When does the finite-range well (1 − r)²/r first bind in two dimensions, |m| = 1? Pointwise and averaged bounds

Take H = −∇² − g v(r) (ħ = 1, mass ½) in the continuum in two dimensions, with v(r) = (1 − r)²/r for r < 1 and v = 0 beyond. Bound states with |m| = 1 appear at g = g₁, g₂, …. Write the radial function at zero energy as r f, and bound g₁ by iterating from f₀ = 1 − 2r/3. Compare the start 1 − r²/2, and the case of |m| = 2.

Bounds are rounded outwards (lower ones down, upper ones up), and Temple's parameter ρ is rounded down. Errors and gaps come from the printed numbers.

Let h = Gf be the bounded solution of −h″ − 3h′/r = v f on r ≤ 1 with h′(1) = −2h(1), which joins on to the radial function 1/r outside. G has a positive kernel and eigenvalues 1/gⱼ, so g₁ lies between the extremes of f/Gf for any positive f (Collatz–Wielandt). Put fₙ₊₁ = Gfₙ.

v f₀ = 1/r − 8/3 + 7r/3 − 2r²/3
f₁ = 5/36 − r/3 + r²/3 − 7r³/45 + r⁴/36
f₀/f₁ has its minimum 1/(5/36) = 36/5 = 7.2 at r = 0, and has its maximum (1/3)/(1/90) = 30 at r = 1.
v f₁ = 5/(36r) − 11/18 + 41r/36 − 52r²/45 + 121r³/180 − 19r⁴/90 + r⁵/36
f₂ = 43/3150 − 5r/108 + 11r²/144 − 41r³/540 + 13r⁴/270 − 121r⁵/6300 + 19r⁶/4320 − r⁷/2268
f₁/f₂ has its minimum (5/36)/(43/3150) = 875/86 ≈ 10.174 at r = 0, and has its maximum (1/90)/(13/18144) = 1008/65 ≈ 15.508 at r = 1.
v f₂ = 43/(3150r) − 1391/18900 + 13807r/75600 − 11r²/40 + 199r³/720 − 67r⁴/350 + 13753r⁵/151200 − 6451r⁶/226800 + 479r⁷/90720 − r⁸/2268
f₃ = 266743/228614400 − 43r/9450 + 1391r²/151200 − 13807r³/1134000 + 11r⁴/960 − 199r⁵/25200 + 67r⁶/16800 − 13753r⁷/9525600 + 6451r⁸/18144000 − 479r⁹/8981280 + r¹⁰/272160
f₂/f₃ has its minimum (43/3150)/(266743/228614400) = 3120768/266743 ≈ 11.700 at r = 0, and has its maximum (13/18144)/(7853/149688000) = 107250/7853 ≈ 13.657 at r = 1. Then f₄ is found in the same way, but not written out.

G is symmetric, so aᵢ₊ⱼ = ∫₀¹ r³ v fᵢ fⱼ dr depends only on i + j, and each aₖ/aₖ₊₁ is a Rayleigh quotient above g₁.
a₀ = 1/3 − 5/6 + 37/45 − 10/27 + 4/63 = 29/1890 ≈ 0.01534392
a₁ = 5/108 − 19/108 + 167/540 − 517/1620 + 779/3780 − 89/1080 + 91/4860 − 1/540 = 71/68040 ≈ 0.001043504, a₀/a₁ = 1044/71 ≈ 14.70423
a₂ = 2939/37908000 ≈ 0.00007752981, a₁/a₂ = 276900/20573 ≈ 13.45939
a₃ ≈ 5.916774×10⁻⁶, a₂/a₃ = 38018904/2901455 ≈ 13.10339
a₄ ≈ 4.556555×10⁻⁷, a₃/a₄ ≈ 12.98519

Temple's inequality needs a number ρ ≤ g₂. Here Tr G = ∫₀¹ r v dr/2 = 1/6 ≈ 0.16667, so g₁ ≤ a₁/a₂ ≤ 13.46 gives g₂ ≥ 1/(1/6 − 1/13.46) ≥ 10.8, which is no use, being below g₁. Likewise Tr G² = 13/1800 ≈ 0.0072222 gives g₂ ≥ 24.2. With ρ = 24.2, g₁ ≥ (ρaₖ₊₁ − aₖ)/(ρaₖ₊₂ − aₖ₊₁) if the numerator is positive, and k = 0 gives about 0.00990888/0.000832718. The row for fₙ gives the extremes of fₙ₋₁/fₙ, and then Temple's lower and Rayleigh's upper bound from the unrounded moments up to a₂ₙ, each pair with its relative gap.

iterate | least ratio | greatest | gap/g₁ | Temple | Rayleigh | gap/g₁
f₁ | 7.2 | 30.0 | 176% | 11.8 | 13.46 | 13%
f₂ | 10.1 | 15.6 | 43% | 12.848 | 12.986 | 1.1%
f₃ | 11.6 | 13.66 | 16% | 12.9108 | 12.9283 | 0.14%
f₄ | 12.40 | 13.17 | 6.0% | 12.9181 | 12.9206 | 0.019%

A validated node count gives 12.91931 < g₁ < 12.91932, and g₂ ≈ 34.52. Measured from the middle of that interval, the last step divided the least ratio's error by 2.5 and Rayleigh's by 7.0. Knowing g₂ ≥ 34.5 would raise Temple's bound at f₂ to 12.9138, and cut its error from 0.55% to 0.043%.

Starting instead from f₀ = 1 − r²/2:
v f₀ = 1/r − 2 + r/2 + r² − r³/2
f₁ = 19/120 − r/3 + r²/4 − r³/30 − r⁴/24 + r⁵/70
f₀/f₁ has its minimum 1/(19/120) = 120/19 ≈ 6.3158 at r = 0, and has its maximum (1/2)/(1/70) = 35 at r = 1. Indeed f₀ − (120/19)f₁ = r(560 − 553r + 56r² + 70r³ − 24r⁴)/266 ≥ 0.
v f₁ = 19/(120r) − 13/20 + 43r/40 − 13r²/15 + 11r³/40 + 9r⁴/140 − 59r⁵/840 + r⁶/70
f₂ = 1909/117600 − 19r/360 + 13r²/160 − 43r³/600 + 13r⁴/360 − 11r⁵/1400 − 3r⁶/2240 + 59r⁷/52920 − r⁸/5600
f₁/f₂ has its minimum (19/120)/(1909/117600) = 18620/1909 ≈ 9.7538 at r = 0, and has its maximum (1/70)/(269/302400) = 4320/269 ≈ 16.059 at r = 1.
a₀ = 1/3 − 1/2 + 1/3 − 3/28 − 1/16 + 1/36 = 25/1008 ≈ 0.02480159
a₁ = 2659/1663200 ≈ 0.001598725, a₀/a₁ = 41250/2659 ≈ 15.51335
a₂ ≈ 0.0001168559, a₁/a₂ = 33875660/2476079 ≈ 13.68117
So a₁/a₂ gives g₁ ≤ 13.69, an error of 6.0% instead of 4.2%, and f₁/f₂ lies between 9.7 and 16.1, a gap of 50% instead of 43%.

For |m| = 2, the radial function is r²f, −h″ − 5h′/r = v f with h′(1) = −4h(1), and aᵢ₊ⱼ = ∫₀¹ r⁵ v fᵢ fⱼ dr. From f₀ = 1 − 4r/5:
v f₀ = 1/r − 14/5 + 13r/5 − 4r²/5
f₁ = 1/15 − r/5 + 7r²/30 − 13r³/105 + r⁴/40
f₀/f₁ has its minimum 1/(1/15) = 15 at r = 0, and has its maximum (1/5)/(1/840) = 168 at r = 1.
v f₁ = 1/(15r) − 1/3 + 7r/10 − 83r²/105 + 85r³/168 − 73r⁴/420 + r⁵/40
f₂ = 29/10080 − r/75 + r²/36 − r³/30 + 83r⁴/3360 − 17r⁵/1512 + 73r⁶/25200 − r⁷/3080
f₁/f₂ has its minimum (1/15)/(29/10080) = 672/29 ≈ 23.172 at r = 0, and has its maximum (1/840)/(1/51975) = 495/8 = 61.875 at r = 1.
a₀ = 1/5 − 3/5 + 121/175 − 9/25 + 16/225 = 4/1575 ≈ 0.002539683
a₁ = 1/75 − 29/450 + 29/210 − 709/4200 + 683/5400 − 81/1400 + 689/46200 − 1/600 = 19/415800 ≈ 0.00004569505, a₀/a₁ = 1056/19 ≈ 55.57895
a₂ = 1513/1513512000 ≈ 9.996617×10⁻⁷, a₁/a₂ = 69160/1513 ≈ 45.71051
a₃ ≈ 2.3677046×10⁻⁸, a₂/a₃ = 25926768/614077 ≈ 42.22071
a₄ ≈ 5.8155371×10⁻¹⁰, a₃/a₄ ≈ 40.71343
Tr G³ = 17/846720 ≈ 0.000020077 and g₁ ≤ a₁/a₂ ≤ 45.72 allow ρ = 47. Temple's quotient at f₂ is about (1.13159×10⁻⁷)/(3.65598×10⁻⁹), so the moments give 30.9 ≤ g₁ ≤ 40.8, while f₁/f₂ lies between 23.1 and 61.9. These gaps are 25% and 99% of the node count's g₁ ≈ 39.25.